Is Seidl's plan optimal for two electrons with a softened Coulomb repulsion?

On a continuous line, the unit cells from x = 0 to 7 have constant densities ρ = A 0.4, B 0.1, C 0.2, D 0.5, E 0.4, F 0.2, G 0.2. Pairs at distance d repel with w = 1/√(d² + 42.25). V is the least mean repulsion of any plan, a joint distribution of the 2 positions with density ρ.

Bounds on V are rounded outwards (lower ones down, upper ones up), and percentages come from the printed numbers. Numbers after “at least” are rounded down, and those after “within” up, as is the constant κ.

With ∫xρ = 6.8 and ∫x²ρ ≈ 30.47, the mean d² of a pair is at most 2(30.47 − 46.24/2) = 14.7, which would need a fixed centre of mass. As w is falling and convex in d², V ≥ 0.132.

The running totals of ρ are 0.4, 0.5, 0.7, 1.2, 1.6, 1.8, 2. Seidl's plan puts particles where they reach t and t + 1, for t uniform in (0, 1), moving linearly through
t | positions | repulsion, at the unrounded positions
0 | 0, 3.6 | 0.135
0.2 | 0.5, 4 | 0.135
0.4 | 1, 4.5 | 0.135
0.5 | 2, 4.75 | 0.142
0.6 | 2.5, 5 | 0.144
0.7 | 3, 5.5 | 0.144
0.8 | 3.2, 6 | 0.141
1 | 3.6, 7 | 0.136
Integrating over t gives V ≤ 0.13859665. The plan would be optimal if w were convex in d, but w is concave below d ≈ 4.60. The tangent at d = 8.27 stays under w down to 0, and using it on that stretch makes w convex and gives V ≥ 0.13166432. The two differ because neighbours come within 2.50.

A plan on cell centres becomes a continuous one, with the same distances, when all particles slide together across their cells. This one gives V ≤ 0.13635:
probability | cells | d | repulsion, rounded
0.2 | AF | 5 | 0.121942
0.2 | AG | 6 | 0.113047
0.1 | BE | 3 | 0.139686
0.2 | CE | 2 | 0.147043
0.2 | DD | 0 | 0.153846
0.1 | DE | 1 | 0.152057

For a lower bound, take any plan and round each coordinate up or down at random, independently and without bias, to a mesh of spacing h. That adds a variance of h²/6 on average, so if w″ ≤ κ the repulsion rises by at most κh²/6 for each pair. Here w″ peaks at d² = 63.375, and κ = 0.000737 suffices. Whatever the plan, each cell's weight goes equally to its ends, giving node occupations m. So for any potential u on the nodes, the rounded plan costs at least the mesh bound, Σmu + min(repulsion − Σu), minimized over all their configurations. For h = 1, with an optimal u rounded:
x = 0, 1, 2, 3, 4, 5, 6, 7: m = 0.2, 0.25, 0.15, 0.35, 0.45, 0.3, 0.2, 0.1; u = 0, 0.0089, 0.01774, 0.0251, 0.02689, 0.02188, 0.01298, 0.00408
Rounded down, Σmu is 0.035339 and the minimum is 0.100062, with particles at 0 and 5.

Finer meshes, with upper bounds from sliding plans across cells of side h (the best of which stands for V in gap/V), give
h | nodes | mesh bound | κh²/6, rounded up | V ≥ | V ≤ | gap/V | time
1 | 8 | 0.13540 | 0.00013 | 0.13527 | 0.13635 | 0.79% | 0.02 s
1/2 | 15 | 0.135780 | 0.000031 | 0.135749 | 0.135999 | 0.18% | <0.01 s
1/4 | 29 | 0.135848 | 0.000008 | 0.135840 | 0.135902 | 0.046% | 0.01 s
1/8 | 57 | 0.1358691 | 0.0000020 | 0.1358671 | 0.1358820 | 0.011% | 0.02 s
1/16 | 113 | 0.1358734 | 0.0000005 | 0.1358729 | 0.1358767 | 0.0028% | 0.04 s
1/32 | 225 | 0.13587459 | 0.00000012 | 0.13587447 | 0.13587543 | 0.00071% | 0.09 s

In the finest mesh plan, particles can coincide, and the centre of mass has variance 0.15, against 1.2 in Seidl's. A particle's mean distance to its nearest neighbour, by its cell, is (uncertified)
cell | A | B | C | D | E | F | G
Seidl's plan | 3.52 | 3.12 | 2.56 | 3.19 | 3.19 | 2.58 | 3.10
mesh plan | 5.23 | 4.46 | 2.00 | 0.53 | 2.27 | 5.11 | 5.55

The best of these bounds are 0.13587447 ≤ V ≤ 0.13587543, so Seidl's plan is too high by at least 2.0%. Changing the range in w = 1/√(d² + s), and taking the better of the mesh h = 1/16 and the bounds from Seidl's plan:
s | V ≥ | V ≤ | Seidl's plan | which is
4 | 0.271653 | 0.271657 | 0.271657 | within 0.0015%, but not proved optimal
16 | 0.1945 | 0.1947 | 0.1972 | too high by at least 1.2%
110.25 | 0.089981 | 0.089983 | 0.091246 | too high by at least 1.4%
380.25 | 0.050355 | 0.050356 | 0.050629 | too high by at least 0.54%